Mean-field theory and entanglement in the XYZ model on an open chain of three sites

Each site has a spin ½ with Pauli matrices X, Y, Z, and a string is a product of these. Is the lowest energy of a product of single-site states also a lower bound on the lowest eigenvalue E₀?
  (a) H = −X₁X₂ − X₂X₃ − Y₁Y₂ − Y₂Y₃ + 3Z₁Z₂ + 3Z₂Z₃
  (b) H = −X₁X₂ − X₂X₃ − 3Y₁Y₂ − 3Y₂Y₃ + 3Z₁Z₂ + 3Z₂Z₃

Bounds are rounded outwards (lower ones down, upper ones up). Percentages come from the rounded numbers as printed.

(a) Such a product, with Bloch vectors (xᵢ, yᵢ, zᵢ), has the energy E = −x₁x₂ − x₂x₃ − y₁y₂ − y₂y₃ + 3z₁z₂ + 3z₂z₃. Each vector has length at most 1, so with one Lagrange multiplier for each site,
  L = 3(x₁² + y₁² + z₁²) + 6(x₂² + y₂² + z₂²) + 3(x₃² + y₃² + z₃²) ≤ 12,
and completing the squares gives
  2E + L = 3(z₁ + z₂)² + 3(z₂ + z₃)² + (1/3)(3x₁ − x₂)² + (1/3)(−x₂ + 3x₃)² + (16/3)x₂² + (1/3)(3y₁ − y₂)² + (1/3)(−y₂ + 3y₃)² + (16/3)y₂².
So every product of single-site states, and every mixture of them, has E ≥ −6.

Now allow entanglement, and take the state (unnormalized, with Z = 1 on ↑):
  2|↑↑↓⟩ + 7|↑↓↑⟩ − |↑↓↓⟩ + 2|↓↑↑⟩ − 4|↓↑↓⟩ − |↓↓↑⟩ on sites 1, 2 and 3, with ⟨X₁X₂⟩ = ⟨Y₁Y₂⟩ = ⟨X₂X₃⟩ = ⟨Y₂Y₃⟩ = 12/25, ⟨Z₁Z₂⟩ = ⟨Z₂Z₃⟩ = −13/15
This gives ⟨H⟩ = −12/25 − 12/25 − 12/25 − 12/25 + 3·(−13/15) + 3·(−13/15) = −7.12. That is 19% deeper than the bound on products. So mean-field theory gives no lower bound, and every ground state is entangled.

On any set of mutually anticommuting strings P, Σ⟨P⟩² ≤ 1, because the operator Σ⟨P⟩P has the mean Σ⟨P⟩² and squares to that same number. These inequalities can be added with weights. The weighted sets
  1 × {X₂X₃, Z₁Z₂}
  1 × {X₁X₂, Z₂Z₃}
  1 × {Y₁Y₂, Z₂Z₃}
  1 × {Y₂Y₃, Z₁Z₂}
add up to ⟨X₁X₂⟩² + ⟨X₂X₃⟩² + ⟨Y₁Y₂⟩² + ⟨Y₂Y₃⟩² + 2⟨Z₁Z₂⟩² + 2⟨Z₂Z₃⟩² ≤ 4. By Cauchy–Schwarz, with each squared coupling divided by its coefficient in that sum,
  ⟨H⟩² ≤ 4·(1 + 1 + 1 + 1 + 9/2 + 9/2) = 52,
so all states have ⟨H⟩ ≥ −2√13 ≥ −7.2112.

Hence −7.2112 ≤ E₀ ≤ −7.12, a gap of 1.3% of the trial energy's depth below the spectrum's mean (at 0). Numerically (uncertified) E₀ ≈ −7.1231, so the lower bound has 97% of the slack.

(b) Here E = −x₁x₂ − x₂x₃ − 3y₁y₂ − 3y₂y₃ + 3z₁z₂ + 3z₂z₃. With
  L = 3(x₁² + y₁² + z₁²) + 6(x₂² + y₂² + z₂²) + 3(x₃² + y₃² + z₃²) ≤ 12,
we have
  2E + L = 3(y₁ − y₂)² + 3(y₂ − y₃)² + 3(z₁ + z₂)² + 3(z₂ + z₃)² + (1/3)(3x₁ − x₂)² + (1/3)(−x₂ + 3x₃)² + (16/3)x₂².
So every product of single-site states has E ≥ −6.

Now allow entanglement, and take the state:
  |↑↑↑⟩ − |↑↑↓⟩ − 2|↑↓↑⟩ − 3|↑↓↓⟩ − |↓↑↑⟩ − 7|↓↑↓⟩ − 3|↓↓↑⟩ on sites 1, 2 and 3, with ⟨X₁X₂⟩ = ⟨X₂X₃⟩ = 20/37, ⟨Y₁Y₂⟩ = ⟨Y₂Y₃⟩ = 26/37, ⟨Z₁Z₂⟩ = ⟨Z₂Z₃⟩ = −26/37
This gives ⟨H⟩ = −20/37 − 20/37 − 3·(26/37) − 3·(26/37) + 3·(−26/37) + 3·(−26/37) = −352/37 ≤ −9.5135. That is 59% deeper than the bound on products, so the ground state is entangled.

The weighted sets
  1 × {X₂X₃, Z₁Z₂}
  3 × {Y₁Y₂, Z₂Z₃}
  1 × {X₁X₂, Y₂Y₃}
  2 × {Y₂Y₃, Z₁Z₂}
add up to ⟨X₁X₂⟩² + ⟨X₂X₃⟩² + 3⟨Y₁Y₂⟩² + 3⟨Y₂Y₃⟩² + 3⟨Z₁Z₂⟩² + 3⟨Z₂Z₃⟩² ≤ 7. By Cauchy–Schwarz,
  ⟨H⟩² ≤ 7·(1 + 1 + 9/3 + 9/3 + 9/3 + 9/3) = 98,
so all states have ⟨H⟩ ≥ −7√2 ≥ −9.8995.

Hence −9.8995 ≤ E₀ ≤ −9.5135, a gap of 4.1% of the trial energy's depth below the spectrum's mean (at 0). Numerically E₀ ≈ −9.5440, so the lower bound has 92% of the slack.